Density-matrix bounds for MgBe⁺ as its bond stretches, (3e, 8o)

The bond length is set to r = 2.2, 2.64, 3.2, 3.8, 4.5, 5.3 and 6.6 Å. At each point H is the Coulomb Hamiltonian of 3 electrons in the 8 natural orbitals of a ²A₁ CASSCF/cc-pVDZ solution, with 6 inner orbitals (4 a₁, 1 b₁, 1 b₂) kept full. This finite model is defined by its integrals in double precision, and its lower bounds say nothing about the continuum.

Orbitals at 2.64 Å (C2v labels; main atomic weights):
1 (a₁): σ; Be 2s 61%, Mg 3s 32%
2 (a₁): σ*; Mg 3s 59%, Be 2s 35%
3 (a₁): σ; Be 2p 69%, Mg 3p 16%
4 (b₁), 5 (b₂): Be 2pπ
6 (b₁), 7 (b₂): π*; Mg 3p 64%, Be 2p 15%, non-valence 21%
8 (a₁): σ*; Mg 3p 61%, Be 2p 17%, non-valence 18%

E(r) is H's lowest doublet eigenvalue, in millihartree (mEh) from −213.957 hartree. The correlation energy will mean its depth below Φ, the high-spin determinant of these orbitals with most weight in that state. How do the lower bounds hold up along this path, and what do they prove about its shape?

Energy bounds are rounded outwards (lower ones down, upper ones up). The gaps and percentages that follow come from the printed numbers, and are rounded up where marked ≤.

⟨H⟩ is linear in the one- and two-electron density matrices (the moments), so its minimum under conditions that every state obeys is a lower bound, here certified in interval arithmetic. The minimizing moments are called the optimum. With annihilators a, occupations n = a†a and their total N, ⟨B†B⟩ ≥ 0 for any linear combination B of monomials aa (D), a†a† (Q) or a†a (G). For aaa (T1) or a†aa (T2), the three-electron terms cancel in ⟨B†B + BB†⟩ ≥ 0. With S_z = S = 1/2, the sum rules are ⟨X(N↑ − 2)⟩ = ⟨X(N↓ − 1)⟩ = ⟨XS₊⟩ = 0 for X = 1 or a†a.

Full CI gives the trial state Ψ (²A₁), which is numerically exact, so the gaps below are the lower bounds' own slack.
r | natural occupations | weight of Φ | correlation energy | E ≤
2.2 Å | 1.86 0.98 0.06 0.04 0.04 0.01 0.01 0.00 | 0.90 | 52.1 | −32.047
2.64 Å | 1.85 0.98 0.07 0.04 0.04 0.01 0.01 0.00 | 0.90 | 51.4 | −50.894
3.2 Å | 1.84 0.99 0.08 0.04 0.04 0.01 0.01 0.01 | 0.90 | 47.6 | −44.575
3.8 Å | 1.83 0.99 0.07 0.05 0.05 0.00 0.00 0.00 | 0.91 | 43.9 | −34.683
4.5 Å | 1.82 1.00 0.07 0.06 0.06 0.00 0.00 0.00 | 0.91 | 43.6 | −28.932
5.3 Å | 1.81 1.00 0.07 0.06 0.06 0.00 0.00 0.00 | 0.91 | 44.1 | −26.468
6.6 Å | 1.81 1.00 0.06 0.06 0.06 0.00 0.00 0.00 | 0.90 | 44.4 | −25.140

Lower bounds, with each gap as a share of the correlation energy:
r | DQ | DQG | DQG+T1 | DQG+T1+T2
2.2 Å | −56.9 (48%) | −32.595 (1.1%) | −32.577 (1.0%) | −32.048 (≤ 0.0020%)
2.64 Å | −71.8 (41%) | −51.335 (0.86%) | −51.324 (0.84%) | −50.895 (≤ 0.0020%)
3.2 Å | −60.67 (34%) | −44.815 (0.50%) | −44.815 (0.50%) | −44.576 (≤ 0.0022%)
3.8 Å | −45.05 (24%) | −34.766 (0.19%) | −34.766 (0.19%) | −34.684 (≤ 0.0023%)
4.5 Å | −36.43 (17%) | −28.958 (0.060%) | −28.958 (0.060%) | −28.933 (≤ 0.0023%)
5.3 Å | −34.90 (19%) | −26.477 (0.020%) | −26.477 (0.020%) | −26.469 (≤ 0.0023%)
6.6 Å | −47.3 (50%) | −25.142 (≤ 0.0046%) | −25.142 (≤ 0.0046%) | −25.141 (≤ 0.0023%)
mean seconds | 0.6 | 0.9 | 1.7 | 8.2

Next is the DQG optimum, uncertified. An eigenvalue is the least value of a condition's mean square over B with coefficients of norm 1 (– if above −10⁻⁵). Points where its gap is at most 0.002 mEh are left out.
r | DQG gap | largest difference from Ψ's occupations | T1 eigenvalue | T2 eigenvalue | gap closed by T1
2.2 Å | 0.548 | 0.0021 | −0.00061 | −0.0021 | 3.3%
2.64 Å | 0.441 | 0.0020 | −0.00032 | −0.0022 | 2.5%
3.2 Å | 0.240 | 0.0015 | – | −0.0013 | 0%
3.8 Å | 0.083 | 0.0006 | – | −0.00047 | 0%
4.5 Å | 0.026 | 0.0002 | – | −0.00014 | 0%
5.3 Å | 0.009 | 0.0001 | – | −0.00005 | 0%

At 2.2 Å, where the DQG gap is largest in mEh, Ψ has the leading weights |21000000⟩ 0.903, |11100000⟩ 0.034, |01020000⟩ 0.016 (digits are occupations of that point's natural orbitals, in order). The DQG optimum violates T2, for example on orbitals 1 [σ], 2 [σ*], 4 [π] and 6 [π*]. Take B₁ = a†₄↓a₂↑a₁↑ and B₂ = a†₄↓a₆↑a₄↑ (braces are anticommutators).
rounded mean of | Ψ | DQG
{B₁†, B₁} = n₁↑n₂↑(1−n₄↓) + (1−n₁↑)(1−n₂↑)n₄↓ = n₄↓ + n₁↑n₂↑ − n₁↑n₄↓ − n₂↑n₄↓ | 0.9091 | 0.9096
{B₂†, B₂} = n₄↑(1−n₄↓)n₆↑ + (1−n₄↑)n₄↓(1−n₆↑) | 0.0007 | 0.0004
{B₁†, B₂} = [(1−n₄↓) + n₄↓]a†₁↑a†₂↑a₆↑a₄↑ = a†₁↑a†₂↑a₆↑a₄↑ | 0.0248 | 0.0303
In the last column the cross term's size exceeds the Cauchy–Schwarz limit √(0.9096×0.0004) = 0.0191. For B = B₁ − 21B₂, ⟨B†B + BB†⟩ = 0.9096 + 441×0.0004 − 42×0.0303 = −0.1866, against 0.1762 in Ψ. Alone, this 2×2 block gives E ≥ −32.587, closing 1.5% of the gap.

At 2.64 Å, Ψ has the leading weights |21000000⟩ 0.895, |11100000⟩ 0.040, |01200000⟩ 0.015. The DQG optimum violates T2, for example on orbitals 1 [σ], 2 [σ*], 3 [σ] and 8 [σ*]. Take B₁ = a†₈↓a₃↑a₁↑ and B₂ = a†₈↓a₈↑a₂↑.
rounded mean of | Ψ | DQG
{B₁†, B₁} = n₁↑n₃↑(1−n₈↓) + (1−n₁↑)(1−n₃↑)n₈↓ = n₈↓ + n₁↑n₃↑ − n₁↑n₈↓ − n₃↑n₈↓ | 0.0280 | 0.0274
{B₂†, B₂} = n₂↑n₈↑(1−n₈↓) + (1−n₂↑)(1−n₈↑)n₈↓ | 0.0006 | 0.0000
{B₁†, B₂} = [(1−n₈↓) + n₈↓]a†₁↑a†₃↑a₈↑a₂↑ = a†₁↑a†₃↑a₈↑a₂↑ | 0.0036 | 0.0037
In the last column B₂ has a mean square of about zero, which by Cauchy–Schwarz leaves no room for such a cross term. For B = B₁ − 5B₂, ⟨B†B + BB†⟩ = 0.0274 + 25×0.0000 − 10×0.0037 = −0.0096, against 0.0070 in Ψ. Alone, this 2×2 block gives E ≥ −51.320, closing 3.4% of the gap.

One point's lower bound and another's upper bound enclose E(6.6 Å) − E(2.64 Å), which the trial energies put at 25.754.
conditions | at least | at most | width over that
DQG | −25.142 − (−50.894) = 25.752 | −25.140 − (−51.335) = 26.195 | 1.7%
DQG+T1 | −25.142 − (−50.894) = 25.752 | −25.140 − (−51.324) = 26.184 | 1.7%
DQG+T1+T2 | −25.141 − (−50.894) = 25.753 | −25.140 − (−50.895) = 25.755 | 0.0078%
DQG proves that 2.64 Å is the lowest of these points in this orbital space, whereas DQ cannot rule out 2.2 Å or 3.2 Å.